Ground-state phase diagram of the 3-state Potts model on the Cairo pentagonal lattice

The infinite Cairo pentagonal lattice has sites (0,0), (4,4) of type A and (1,−3), (−3,−1), (3,1), (−1,3) of type B, repeated with periods (8,0) and (0,8), with metric R² = x² + y². Each site has one of 3 colours s, and H = Σ J δ(sᵢ, sⱼ), counting each pair once, with couplings labelled by symmetry class.

class | R² | example | pairs per site
1 | 8 | (5,−1) to (3,1), B–B | 1/3
2 | 10 | (0,0) to (3,1), A–B | 4/3
5 | 32 | (0,0) to (4,4), A–A | 2/3

Bound the ground-state energy per site, E₀, for all real J₁, J₂ and J₅.

With spatial averages P = ⟨δ(sᵢ, sⱼ)⟩, the energy per site is E = (1/3)J₁P₁ + (4/3)J₂P₂ + (2/3)J₅P₅. An inequality that holds in every state of a small cluster can be averaged over all the cluster's symmetry images. That makes it a linear constraint on these moments in any configuration, periodic or not. Below, a, b, c, … are the values on a cluster's sites, in order, and brackets give the classes of their pairs.

On the triangle a (0,0), b (3,1), c (4,4) [ab, bc in class 2; ac in 5], weights 1, −1, 1 give ⟨Σ N²⟩ = 3 − 4P₂ + 2P₅ ≥ 1, or L₁ = 1 − 2P₂ + P₅ ≥ 0. Here N is the total weight of the sites of one colour, and 3 integers with a given sum have the least Σ N² when as equal as possible.
On the 4-site cluster a (0,0), b (−1,3), c (1,5), d (4,4) [bc in 1; ab, cd in 2; da in 5], one of a = b, b ≠ c, c = d, d = a must fail. Their failure rates obey 2(1 − P₂) + (P₁) + (1 − P₅) ≥ 1, or L₂ = 2 + P₁ − 2P₂ − P₅ ≥ 0.

These, with the obvious P₁ ≥ 0, 1 − P₁ ≥ 0, P₂ ≥ 0, P₅ ≥ 0 and 1 − P₅ ≥ 0, enclose a polytope with 9 vertices. As E is linear, its least value at a vertex bounds E₀ from below.

vertex | k with Lₖ = 0 | P₁ | P₂ | P₅ | E
I | 1, 2 | 1 | 1 | 1 | (J₁ + 4J₂ + 2J₅)/3
II | 1 | 1 | 1/2 | 0 | (J₁ + 2J₂)/3
III | – | 1 | 0 | 1 | (J₁ + 2J₅)/3
IV | – | 1 | 0 | 0 | J₁/3
V | 2 | 0 | 1/2 | 1 | (2J₂ + 2J₅)/3
VI | 1 | 0 | 1/2 | 0 | 2J₂/3
VII | – | 0 | 0 | 1 | 2J₅/3
VIII | 1, 2 | 0 | 3/4 | 1/2 | (3J₂ + J₅)/3
IX | – | 0 | 0 | 0 | 0

Periodic structures realize these:
I: colour 1 everywhere.
II: colour 1 where x ≡ 3, 4, 5 mod 8; otherwise colour 2 (6-site cell).
III: colour 1 where x ≡ 3, 5 mod 8; colour 2 for 0, 4; otherwise colour 3 (6-site cell).
IV: colour 1 where x ≡ 4 mod 8; colour 2 for 0; otherwise colour 3 (6-site cell).
V: colour 1 where x ≡ 7 mod 8; colour 2 for 3; otherwise colour 3 (6-site cell).
VI: colour 1 where x ≡ 0, 1, 3 mod 8; otherwise colour 2 (6-site cell).
VII: colour 1 where y ≡ 3 mod 4; colour 2 for 1; otherwise colour 3 (6-site cell).
VIII: colour 1 at (1,−3), (−3,−1), (0,0), (3,1), (−1,3); otherwise colour 2, with periods (8,8), (8,−8) (12-site cell).
IX: colour 1 at (−4,4), (4,4); colour 2 at (5,−1), (0,0), (−5,1), (7,3), (1,5); otherwise colour 3, with periods (8,8), (8,−8) (12-site cell).

As all 9 are realized, the bound is always exact. A realized vertex is a ground state wherever no adjacent vertex (in brackets) is lower, for example:
III: J₂ ≥ 0 (I), J₅ ≤ 0 (IV), J₁ ≤ 0 (VII).
IV: J₂ ≥ 0 (II), J₅ ≥ 0 (III), J₁ ≤ 0 (IX).
V: J₁ + 2J₂ ≥ 0 (I), J₂ ≤ 0 (VII), J₂ ≥ J₅ (VIII).
VI: J₁ ≥ 0 (II), J₂ + J₅ ≥ 0 (VIII), J₂ ≤ 0 (IX).
VII: J₁ ≥ 0 (III), J₂ ≥ 0 (V), J₅ ≤ 0 (IX).
VIII: J₁ + J₂ + J₅ ≥ 0 (I), J₅ ≥ J₂ (V), J₂ + J₅ ≤ 0 (VI).
IX: J₁ ≥ 0 (IV), J₂ ≥ 0 (VI), J₅ ≥ 0 (VII).

The last table starts from the box in which each moment has its own range, and admits the Lₖ by cluster size. It counts the region's vertices and those that a structure realizes. The searches whose results were kept took under 0.01 s, with candidate clusters and inequalities already listed.

inequalities | vertices | realized | relative volume
none | 8 | 5 | 1.41
up to 3 sites | 8 | 7 | 1.06
up to 4 sites | 9 | 9 | 1.00